Is there a gap in a qutrit chain with the moves 02 ↔ 11 and 12 ↔ 21?

Each site of an infinite chain has the states |0⟩, |1⟩, |2⟩, and H = Σhᵢ, where hᵢ acts on 2 consecutive sites as P₁ + P₂ + P₃, with orthogonal projectors on
P₁: 2|02⟩ + |11⟩
P₂: 2|12⟩ − |21⟩
P₃: |01⟩
Bound Δ, the infimum of the positive spectrum over all finite defects and domain walls between zero-energy states.

All bounds are rounded outwards (lower ones down, upper ones up). The percentage width comes from the printed bounds.

The moves conserve the count N(1) + 2N(2). Up to period 3, the repeating patterns on which no term acts are 0 and 2.

Upper bounds. H maps a finite defect in such patterns only to other shapes and positions of it, and any positive level among these is at least Δ (z is the Bloch phase per step, tried at ±1). A search of hundreds of defects for low levels gave these examples:
- …000 1 000… cannot move. On it H = 1.
- …000 2 000… and …000 11 000… form a closed class, which stays in place. On it 5H = [[4,2], [2,6]]. Here the lowest level is (5 − √5)/5 ≤ 0.5528.
- …222 1 222… only hops, in steps of 1. On it 5H = 5 − 2z − 2z⁻¹. At z = 1 this is 1/5.
- …222 012 000… reaches more than 1000 shapes. Keeping 3, 10, 40, 200, 1000 of them, always adding the narrowest neighbour (widths up to 3, 4, 6, 10, 18), and minimizing ⟨H²⟩/⟨H⟩, which ignores zero modes, gives Δ ≤ 0.810, 0.375, 0.0808, 0.01256, 0.012178.

On 3 sites, h₁+h₂ splits the strings on which it acts into connected classes:
001 (and 3 more with this spectrum): 1
002 011: [[4,2], [2,6]]/5, characteristic polynomial 5x² − 10x + 4, eigenvalues (5 − √5)/5, (5 + √5)/5
012 021 102 111: [[9,−2,0,0], [−2,5,0,2], [0,0,4,2], [0,2,2,2]]/5, characteristic polynomial 125x⁴ − 500x³ + 625x² − 250x + 4, eigenvalues 0.0167, 0.818, 1.18, 1.98
020 110 (and 1 more with this spectrum): [[4,2], [2,1]]/5, eigenvalues 0, 1
022 112 121 202 211: [[4,2,0,0,0], [2,5,−2,0,0], [0,−2,5,0,−2], [0,0,0,4,2], [0,0,−2,2,2]]/5, characteristic polynomial x(625x⁴ − 2500x³ + 3525x² − 2050x + 404), eigenvalues 0, 0.416, 0.863, 1.14, 1.58
122 212 221: [[4,−2,0], [−2,5,−2], [0,−2,1]]/5, eigenvalues 0, 3/5, 7/5

Lower bounds. Let εₘ be the least nonzero level of m consecutive terms with open ends. Terms more than 1 apart commute, so their products are ≥ 0, and ‖h‖ ≤ 1. Squaring the block and adding its translates, as Knabe did, then gives Δ ≥ (mεₘ − 1)/(m − 1), which no length below makes positive. More flexibly, a semidefinite program makes Σᵢⱼhᵢhⱼ/(m − |i − j|) − γΣhᵢ/m + Y⊗1 − 1⊗Y ≥ 0 on the block, where Y acts on the excited states of m − 1 terms, within each class of strings that they connect. Over all translates Y cancels and only distant products are missing, so H² ≥ γH and Δ ≥ γ.
m | largest matrix | εₘ ≥ | in the class of | unknowns in Y | γ | seconds
2 | 5 | 0.0166 | 012 | 3 | fails (≈ −0.22) | 0.02
3 | 12 | 0.0131 | 0122 | 32 | 0.00629 | 0.08
4 | 30 | 0.0124 | 01222 | 227 | 0.01196 | 0.2
5 | 76 | 0.0122 | 012222 | 1508 | 0.012165 | 2
6 | 196 | 0.0121 | 0122222 | – | not run | 0.3

What mattered at m = 5. Each version of that inequality is limited by a worst block state (uncertified), whose products at distance 0, 1, … add up to about the best γ, in units of its energy. With Y = 0 it has ≈0, <1, 2, 50, 48% of its energy on successive terms, whereas Y forces equal shares.
version | % of its energy in the leading parts of h | products by distance | γ
Y = 0 | P₂: 50, P₃: 40, P₁: 10 | 1.000, −1.236, 0.002, ≈0, ≈0 | none
no products beyond distance 1 | P₂: 57, P₃: 37, P₁: 6 | 1.000, −1.038 | none
full | P₂: 50, P₃: 40, P₁: 10 | 1.0000, −0.9894, 0.0016, ≈0, ≈0 | 0.012165

So 0.012165 ≤ Δ ≤ 0.012178, a width of 0.11% of the upper bound.